H₂⁺ at a bond length of 4 in a spheroidal cavity: a short moment bootstrap, with its complete proof

An electron moves around two fixed nuclei on the z axis: A, of charge 1, at z = −2, and B, of charge 1, at z = 2. Its distances are a from A and b from B. A hard wall confines it to a + b ≤ 12. E is the ground-state energy. In atomic units, without the constant Coulomb energy between A and B,
  H = −∇²/2 + V, with V = −1/a − 1/b.
A large variational calculation gives a computed E, which guides the searches but is not used in the proofs. The task is to bound E from both sides without a basis set, by a proof that can be checked by hand.

The configurations are |a − b| ≤ 4 ≤ a + b ≤ 12. Let c = (a² + b² − 16)/(2ab), the cosine of the angle between the directions to A and B. The lowest state is unique and has no nodes, so it is a function of a and b that is symmetric in a and b. With Δ = ∇²,
  |∇a|² = 1, |∇b|² = 1, ∇a·∇b = c, Δa = 2/a, Δb = 2/b.

Let ψ be the lowest state, ⟨X⟩ the mean of X with weight |ψ|², and g = ∇ ln ψ. For any function f, ⟨f(H − E)⟩ = 0, which after integrating by parts reads
  ⟨f|g|²/2 + f(V − E) − Δf/4⟩ = 0.
For any vector field Y, integrating by parts gives
  ⟨Y·g + div Y/2⟩ = 0,
where div(h∇v) = ∇h·∇v + hΔv. Here Y and ∇f must stay bounded near the charges, have no jumps, and grow at most like a power, so that no boundary term is left. The bootstrap keeps a few of these identities, forgets that they come from a wave function, and allows any probability distribution of the configuration and of g that satisfies them. The bound is the lowest energy of any allowed distribution. An identity that this distribution already satisfies can't improve it alone. One that it violates may not either, if other distributions tie with it. To prove a bound, add the identities with multipliers, so that f and Y become sums. Completing the square in g gives
  ⟨f(V − E) − Δf/4 + div Y/2 − |Y|²/(2f)⟩ ≤ 0, provided that f ≥ 0.
So if the function in these brackets is nowhere negative with E₀ in place of E, then (E − E₀)⟨f⟩ ≥ 0, and E ≥ E₀. “Proved” means that this was verified rigorously for all configurations by Bernstein subdivision. Proved bounds are rounded outwards. Limits are for ε → 0⁺, and a vanishing probability can still add to a mean that is large there. The distributions are rounded, so they meet even the kept identities only to within about 3% of their terms.

Each round scans a list of 10 simple identities for single additions, taking each f with its matching Y. It also looks for groups, by adding all the identities up to some degree and, if they gain, dropping the least useful in turn. It sets aside additions that gain too little, are numerically doubtful, or would make more than 6 identities in all. Of the rest it keeps the one with the largest estimate of ln(old gap/new gap)/(n + 1), even if another has a better bound. Here n is the number of identities added, and the gap is to the computed E. Any other additions shown are picked afterwards, and only if their bounds are worse and don't nearly tie. The tests on the distributions also come afterwards, and play no part in the choice.

Start with (1) and (2):
  (1) f = 1: ⟨|g|²⟩/2 − ⟨1/a⟩ − ⟨1/b⟩ − E = 0.
  (2) Y = ∇a + ∇b: ⟨∇a·g⟩ + ⟨∇b·g⟩ + ⟨1/a⟩ + ⟨1/b⟩ = 0.
With f = 1 and Y = ∇a + ∇b, E ≥ −2 is proved.
The allowed distribution with the lowest energy is about this one (computed), which no wave function has:
  probability 1 at a = 8, b = 4 (at the wall, on the axis, on the side of B), with g = −∇a − ∇b
  probability 3.6ε at a = 4 + ε, b = ε (at B), with g = −∇a − ∇b

Round 1. Some of the candidate identities, tested on this distribution with E = −2:
  (3) Y = a∇b + b∇a: ⟨b∇a·g⟩ + ⟨a∇b·g⟩ + ⟨a/b⟩ + ⟨b/a⟩ + ⟨c⟩ = 0.
    Here the left side is −8.0 − 16.0 + 16.4 + 0.5 + 1.0 ≈ −6.1.
  (4) Y = a∇a + b∇b: ⟨a∇a·g⟩ + ⟨b∇b·g⟩ + 3 = 0.
    Here the left side is −16.0 − 8.0 + 3.0 ≈ −21.0.
  (5) Y = a²∇a + b²∇b: ⟨a²∇a·g⟩ + ⟨b²∇b·g⟩ + 2⟨a⟩ + 2⟨b⟩ = 0.
    Here the left side is −128 − 32 + 16 + 8 ≈ −136.
Adding identities to those kept so far would give (computed):
  (3) and (4): E ≥ −0.85
  (3): no gain (meaning under about 1% of what is left to gain)
  (4): E ≥ −1.02
  (5): E ≥ −1.18
Keep (3) and (4). The optimum is near f = 1 and Y = (0.565 − 0.116a + 0.126b)∇a + (0.565 + 0.126a − 0.116b)∇b.
The search goes on, and adds identities in one more round. A short proof is then sought for each round in turn, from the last back, and this is the latest round that gives one. The best bound proved along the way, by Bernstein subdivision, is E ≥ −0.841, with f = 1 − 0.018ab and Y = (0.508 − 0.094a + 0.123b − 0.016ab)∇a + (0.508 + 0.123a − 0.094b − 0.016ab)∇b.

For a short proof, settle for E₀ = −0.86. Try larger and larger scales for the multipliers, rounding them to whole numbers one at a time and optimizing the rest again. The shortest proof found has f = 100 and Y = (56 − 12a + 13b)∇a + (56 + 13a − 12b)∇b. Then
  Δf = 0
  div Y = 112/a + 112/b − 72 + 26a/b + 26b/a + 26c
  |Y|² = (56 − 12a + 13b)² + (56 + 13a − 12b)² + 2c(56 + 13a − 12b)(56 − 12a + 13b)
  U = f(V − E₀) − Δf/4 + div Y/2 = −44/a − 44/b + 50 + 13a/b + 13b/a + 13c
No term of f is negative, so it remains to show that 2fU ≥ |Y|². Multiply by D = ab, which is positive:
  2DU = −208 − 88a − 88b + 39a² + 100ab + 39b²
  D|Y|² = −50176 − 896a − 896b + 5632a² + 1264ab + 5632b² + 56a³ + 168a²b + 168ab² + 56b³ − 156a⁴ + 626a³b − 936a²b² + 626ab³ − 156b⁴
  N = D(2fU − |Y|²) = 29376 − 7904a − 7904b − 1732a² + 8736ab − 1732b² − 56a³ − 168a²b − 168ab² − 56b³ + 156a⁴ − 626a³b + 936a²b² − 626ab³ + 156b⁴
Using the symmetry, put a = 2 + 2v + 4w and b = 2 − 2v + 4w, with 0 ≤ v ≤ 1 and 0 ≤ w ≤ 1. Then
  N = 15200 − 896w − 48800v² + 39808w² − 30720w³ + 40000v⁴ − 1024w⁴
Rounding each coefficient down gives N ≥ 2Q, where
  Q = 7600 − 448w − 24400v² + 19900w² − 15400w³ + 20000v⁴ − 515w⁴ = 470(3 − 5v²)² + 515(5 − 8v²)²/4 + 5w²(1 − w)(3600 + 103w) + 150(1 − w)³ + 5/4 + 2w + 1450w² + 2235w³ + 10v⁴
In the final forms, every term is a product of squares and of factors that are nonnegative in the allowed ranges, so N ≥ 0 everywhere, and E ≥ −0.86.

For an upper bound, try ψ = P, with P equal to (12 − a − b) times a polynomial. With the parameters optimized (computed), a constant polynomial gives −0.5746. Add up to three more terms, one at a time, for as long as each closes at least 5% of the gap to the computed E and leaves the working short.
For the first of them, eight candidates are tried. The best, and a few of those that do clearly worse, would give:
  a + b: −0.6885
  a² + b²: −0.6511
  ab: −0.6784
Keep a + b.
The other seven are tried for the next term, and are listed in the same way:
  (a − b)⁴: −0.7163
  (a + b)²: −0.7209
  (a − b)²: −0.7203
  a³ + b³: −0.7341
  a² + b²: −0.7546
Keep a² + b².
The other six are tried for the next term. The best, a³ + b³, would give −0.7838, but no short working is found with it, so it is not kept.

Take S = 0 and P = (12 − a − b)(49 − 10a − 10b + a² + b²). By the variational principle E ≤ ⟨WP² + |∇P|²/2⟩/⟨P²⟩, where ⟨X⟩ is now the mean of X over the allowed region. Here
  W = V + ΔS/2 − |∇S|²/2 = −1/a − 1/b
  P² = 345744 − 198744a − 198744b + 54433a² + 80642ab + 54433b² − 8612a³ − 15372a²b − 15372ab² − 8612b³ + 822a⁴ + 1556a³b + 2044a²b² + 1556ab³ + 822b⁴ − 44a⁵ − 84a⁴b − 128a³b² − 128a²b³ − 84ab⁴ − 44b⁵ + a⁶ + 2a⁵b + 3a⁴b² + 4a³b³ + 3a²b⁴ + 2ab⁵ + b⁶
  |∇P|²/2 = 28561(1 + c) − 10816a(1 + c) − 10816b(1 + c) + 4a²(461 + 389c) + 12ab(203 + 251c) + 4b²(461 + 389c) − 8a³(19 + 13c) − 8a²b(29 + 35c) − 8ab²(29 + 35c) − 8b³(19 + 13c) + a⁴(5 + 3c) + 8a³b(1 + c) + 2a²b²(5 + 7c) + 8ab³(1 + c) + b⁴(5 + 3c)
Put a = 2(λ + μ) and b = 2(λ − μ). The volume element is proportional to λ² − μ², with μ from −1 to 1 and λ from 1 to 3. Every integrand is then a polynomial.
With the exact means, ⟨P²⟩ ≈ 921.570 and ⟨WP² + |∇P|²/2⟩ ≈ −693.114, which proves E ≤ −0.7521.

Together, −0.86 ≤ E ≤ −0.7521, a window of 0.1079.